Charge transfer with four strictly correlated electrons on 8 sites of a simple cubic lattice

A finite lattice model has four electrons, at most one per site. The sites are A (0,0,0), B (0,1,0), C (4,0,0), D (3,1,0), E (4,1,0), F (2,2,0), G (3,2,0), H (3,3,0). The softened Coulomb pair energy 120/(r + 2) is rounded to w = 40, 35, 30, 28, 25, 24, 23, 21, 20, 20, 19 at squared distances r² = 1, 2, 4, 5, 8, 9, 10, 13, 16, 17, 18. For 0 ≤ x ≤ 0.9 the mean occupations are ρ = A 0.2, B x, C 0.3, D 0.7, E 0.4, F 0.9 − x, G 0.9, H 0.6. A plan is a mixture of configurations (lists of occupied sites) with these means, and V(x) is the least mean repulsion of any plan.

The pair energies are
   B  C  D  E  F  G  H
A 40 20 23 20 25 21 19
B    20 24 20 28 23 21
C       35 40 25 28 23
D          40 35 40 30
E             28 35 28
F                40 35
G                   40

Lower bounds. For a potential u on the sites, let c be the least of repulsion minus summed u over the 70 configurations. Averaging over a plan gives V(x) ≥ c + Σ u_i ρ_i(x), a line of slope u_B − u_F. Each u below is optimal at the stated x, and a configuration that attains c is in brackets.
1. At x = 0, u = (0, 5, 20, 49, 35, 47, 59, 37) has c = 173 − 145 = 28 (ADGH) and Σuρ = 171.9 − 42x, so V ≥ 199.9 − 42x.
2. At x = 0.9, u = (0, 5, 0, 23, 12, 15, 27, 8) has c = 159 − 44 = 115 (ABEG) and Σuρ = 63.5 − 10x, so V ≥ 178.5 − 10x.
3. Lines 1 and 2 cross at x ≈ 0.67, where u = (0, 5, 23, 46, 35, 38, 51, 31) has c = 173 − 128 = 45 (ADGH) and Σuρ = 151.8 − 33x, so V ≥ 196.8 − 33x.
4. Lines 1 and 3 cross at x ≈ 0.34, where u = (0, 5, 23, 49, 38, 44, 59, 37) has c = 173 − 145 = 28 (ADGH) and Σuρ = 171.3 − 39x, so V ≥ 199.3 − 39x.
5. Lines 2 and 3 cross at x ≈ 0.80, where u = (0, 5, 22, 45, 34, 37, 49, 30) has c = 173 − 124 = 49 (ADGH) and Σuρ = 147.1 − 32x, so V ≥ 196.1 − 32x.
6. Lines 3 and 4 cross at x ≈ 0.42, where u = (0, 5, 23, 47, 36, 39, 52, 32) has c = 173 − 131 = 42 (ADGH) and Σuρ = 155.3 − 34x, so V ≥ 197.3 − 34x.

Upper bounds. At both ends, and wherever the highest line changes, a plan attains it:
x = 0: 0.2 CFGH + 0.2 DEFG + 0.2 DFGH + 0.1 ADGH + 0.1 AEFG + 0.1 CDFG + 0.1 DEFH costs 0.2·191 + 0.2·218 + 0.2·220 + 0.1·173 + 0.1·169 + 0.1·203 + 0.1·196 = 199.9.
Lines 1 and 4, x = 0.6/3 = 0.2: 0.2 BDGH + 0.2 CFGH + 0.2 DEFG + 0.1 ADGH + 0.1 AEFG + 0.1 CDFG + 0.1 DEFH costs 0.2·178 + 0.2·191 + 0.2·218 + 0.1·173 + 0.1·169 + 0.1·203 + 0.1·196 = 191.5.
Lines 4 and 6, x = 2/5 = 0.4: 0.3 BDGH + 0.2 AEFG + 0.2 CDGH + 0.1 BEFG + 0.1 CDFG + 0.1 DEFH costs 0.3·178 + 0.2·169 + 0.2·196 + 0.1·174 + 0.1·203 + 0.1·196 = 183.7.
Lines 6 and 3, x = 0.5: 0.3 BDGH + 0.2 AEFG + 0.2 CDGH + 0.1 BDEG + 0.1 BEFG + 0.1 CDFH costs 0.3·178 + 0.2·169 + 0.2·196 + 0.1·182 + 0.1·174 + 0.1·183 = 180.3.
Lines 3 and 5, x = 0.7: 0.3 BDEG + 0.2 BCGH + 0.2 BDGH + 0.1 ADGH + 0.1 AEFG + 0.1 CDFH costs 0.3·182 + 0.2·155 + 0.2·178 + 0.1·173 + 0.1·169 + 0.1·183 = 173.7.
Lines 5 and 2, x = 17.6/22 = 0.8: 0.2 BCGH + 0.2 BDEG + 0.2 BDGH + 0.1 ADGH + 0.1 AEFG + 0.1 BCDG + 0.1 BDEH costs 0.2·155 + 0.2·182 + 0.2·178 + 0.1·173 + 0.1·169 + 0.1·170 + 0.1·163 = 170.5.
x = 0.9: 0.2 BCGH + 0.2 BDEG + 0.2 BDGH + 0.1 ABEG + 0.1 ADGH + 0.1 BCDG + 0.1 BDEH costs 0.2·155 + 0.2·182 + 0.2·178 + 0.1·159 + 0.1·173 + 0.1·170 + 0.1·163 = 169.5.
Mixing neighbouring plans attains it in between, so V is exact throughout. Its greatest sag below its end-to-end chord is 2.71, and relative to that the largest gap was 108% with 2 lines, 16% with 3, 3.5% with 4 and 3.1% with 5.

At a kink two potentials are optimal, so their difference stops a combination of counts n from fluctuating:
x | slope | in every optimal plan
0.2 | −42 → −39 | n(CE) − n(F) = 0
0.4 | −39 → −34 | 7n(G) + 5n(FH) + 2n(DE) = 14, and also n(FGH) = 2
0.5 | −34 → −33 | n(ABC) = 1
0.7 | −33 → −32 | n(AB) − n(G) = 0
0.8 | −32 → −10 | n(AB) = 1
For any bias b between −32 and −10, V(x) − bx is least at x = 0.8.